Ground-state phase diagram of the Ising model on the hcp lattice

The infinite hcp lattice consists of the integer points (x, y, z) with x − y ≡ 0 mod 3 for even z and x − y ≡ 1 mod 3 for odd z, with metric R² = x² + xy + y² + 2z². Each site has a spin σ = ±1, and H = Σ J σᵢσⱼ − Σ h σᵢ, counting each pair once, with couplings labelled by symmetry class.

class | R² | example | pairs per site
1 | 3 | (0,0,0) to (1,1,0), Δz = 0 | 3
1′ | 3 | (0,0,0) to (1,0,1), Δz = ±1 | 3

Bound the ground-state energy per site, E₀, for all real J₁, J₁′ and h.

With spatial averages M = ⟨σ⟩ and C = ⟨σᵢσⱼ⟩, the energy per site is E = −hM + 3J₁C₁ + 3J₁′C₁′. An inequality that holds in every state of a small cluster can be averaged over all the cluster's symmetry images. That makes it a linear constraint on these moments in any configuration, periodic or not. Below, a, b, c, … are the values on a cluster's sites, in order, and brackets give the classes of their pairs. A star marks the image under reversal of all spins.

On the pair a (0,0,0), b (1,0,1) [in class 1′], L₁ = ⟨(1−a)(1−b)⟩ = 1 − 2M + C₁′ ≥ 0.
On (0,0,0), (1,1,0) [in class 1], L₂ = ⟨(1−a)(1−b)⟩ = 1 − 2M + C₁ ≥ 0.
On the equilateral triangle a (0,0,0), b (1,1,0), c (1,0,1) [ab in class 1; ac, bc in 1′], ⟨(a+b−c)²⟩ = 3 + 2C₁ − 4C₁′ ≥ 1, as the sum is odd, so L₃ = 1 + C₁ − 2C₁′ ≥ 0.
On the sites of L₃, (a+b+c)² ≥ 1 gives L₄ = 1 + C₁ + 2C₁′ ≥ 0.
On (0,0,0), (1,1,0), (−1,2,0) [all pairs in class 1], (a+b+c)² ≥ 1 gives L₅ = 1 + 3C₁ ≥ 0.
On the regular tetrahedron a (2,−1,0), b (0,0,0), c (1,1,0), d (1,0,1) [ab, ac, bc in 1; ad, bd, cd in 1′], ⟨(a+b+c−d−1)²⟩ = 5 − 4M + 6C₁ − 6C₁′ ≥ 1, so L₆ = 2 − 2M + 3C₁ − 3C₁′ ≥ 0.
On the sites of L₆, ⟨(a+b+c+d−1)²⟩ = 5 − 8M + 6C₁ + 6C₁′ ≥ 1, so L₇ = 2 − 4M + 3C₁ + 3C₁′ ≥ 0.
On a (2,−1,0), b (0,0,0), c (3,0,0), d (1,1,0), e (−1,2,0), f (2,2,0), g (0,3,0), k (3,−1,1), l (1,0,1), m (−1,1,1), o (2,1,1), p (0,2,1), r (1,3,1), add these lines, whose means follow the arrows:
  −2(a + b + c + e + f + g + k + l + m + o + p + r) − 4d → −28M
  2(ab + cf + eg) + ad + bd + cd + de + df + dg + kl + ko + lm + mp + or + pr → 18C₁
  3(al + bl + co + ep + fo + gp) + 2(ak + bm + ck + dl + do + dp + em + fr + gr) → 36C₁′
Over 2¹³ states the least sum is −22, so L₈ = 11 − 14M + 9C₁ + 18C₁′ ≥ 0.
On a cluster of 13 sites, optimized weights (not listed), checked on all 2¹³ states, give L₉ = 22 − 22M + 21C₁ + 39C₁′ ≥ 0.

These and their starred images, with the obvious 1 − C₁ ≥ 0, enclose a polytope with 17 vertices, listed here up to reversal. As E is linear, its least value at a vertex bounds E₀ from below.

vertex | k with Lₖ = 0 | M | C₁ | C₁′ | E
I | 1, 2, 3, 6 | 1 | 1 | 1 | 3J₁ + 3J₁′ − h
II | 1, 1*, 4 | 0 | 1 | −1 | 3J₁ − 3J₁′
III | 3, 5, 6, 6* | 0 | −1/3 | 1/3 | J₁′ − J₁
IV | 4, 5, 7, 7* | 0 | −1/3 | −1/3 | −J₁ − J₁′
V | 2, 5, 6, 7 | 1/3 | −1/3 | 1/9 | (J₁′ − 3J₁ − h)/3
VI | 1, 2, 7 | 1/2 | 0 | 0 | −h/2
VII | 1, 7, 8 | 1/4 | 1/6 | −1/2 | (2J₁ − 6J₁′ − h)/4
VIII | 4, 7, 9 | 1/9 | −1/27 | −13/27 | (−J₁ − 13J₁′ − h)/9
IX | 7, 8, 9 | 1/5 | 1/9 | −23/45 | (5J₁ − 23J₁′ − 3h)/15
X | 1, 4, 8, 9 | 1/7 | 3/7 | −5/7 | (9J₁ − 15J₁′ − h)/7

Periodic structures realize these:
I: σ = +1 everywhere.
II: σ = −1 only where z ≡ 1 mod 2 (2-site cell).
III: σ = −1 only where x + y + z ≡ 0 mod 2 (4-site cell).
IV: σ = −1 only where x + y ≡ 0 mod 2 (4-site cell, B19 order).
V: σ = −1 only where x ≡ 0 mod 3 (6-site cell).
VI: σ = −1 only at (0,0,0), (0,2,1), with periods (0,0,2), (2,2,0), (−2,4,0) (8-site cell, D0₁₉ order).
VII: σ = −1 only where 2x − 5y ≡ 0, 3, 11, 14, 15, 23 mod 24 (16-site cell).
VIII: σ = −1 only at (0,0,0), (1,1,0), (2,2,0), (0,3,0), (4,0,1), (−1,1,1), (5,1,1), (0,5,1), with periods (0,0,2), (3,3,0), (−3,6,0) (18-site cell).

No structure was found for IX or X, so the bounds do not meet everywhere. At h = 1, J₁ = 1, J₁′ = 2, for example, X and VIII give −22/7 ≤ E₀ ≤ −28/9, a gap of 0.24% of the range of the realized vertices' energies (starred ones included), −28/9 to 10. A realized vertex is a ground state wherever no adjacent vertex (in brackets) is lower, for example:
II: 6J₁′ ≥ h (I), 6J₁′ + h ≥ 0 (I*), 6J₁′ ≥ 12J₁ + h (X), 6J₁′ + h ≥ 12J₁ (X*).
III: 4J₁ + 2J₁′ ≥ h (I), 4J₁ + 2J₁′ + h ≥ 0 (I*), 2J₁′ + h ≤ 0 (V), h ≥ 2J₁′ (V*).
IV: 4J₁′ ≥ h (V), 4J₁′ + h ≥ 0 (V*), 8J₁ ≥ 4J₁′ + h (VIII), 8J₁ + h ≥ 4J₁′ (VIII*).
V: 6J₁ + 4J₁′ ≥ h (I), 2J₁′ + h ≥ 0 (III), h ≥ 4J₁′ (IV), 6J₁ ≥ 2J₁′ + h (VI).
VI: 6J₁ + 6J₁′ ≥ h (I), 2J₁′ + h ≥ 6J₁ (V), 2J₁ + h ≥ 6J₁′ (VII).
VII: 6J₁′ ≥ 2J₁ + h (VI), 3h ≥ 10J₁ + 2J₁′ (IX), 22J₁ + 3h ≥ 18J₁′ (X).
VIII: 4J₁′ + h ≥ 8J₁ (IV), 5J₁ ≥ J₁′ + h (IX), 44J₁ ≥ 22J₁′ + h (X).

The last table starts from the box in which each moment has its own range, and admits the Lₖ by cluster size. It counts the region's vertices and those that a structure realizes. The searches whose results were kept took 0.8 s.

inequalities | vertices | realized | relative volume
none | 8 | 2 | 5.00
up to 2 sites | 5 | 3 | 1.67
up to 3 sites | 7 | 3 | 1.05
up to 4 sites | 11 | 9 | 1.0005
up to 13 sites | 17 | 13 | 1.0000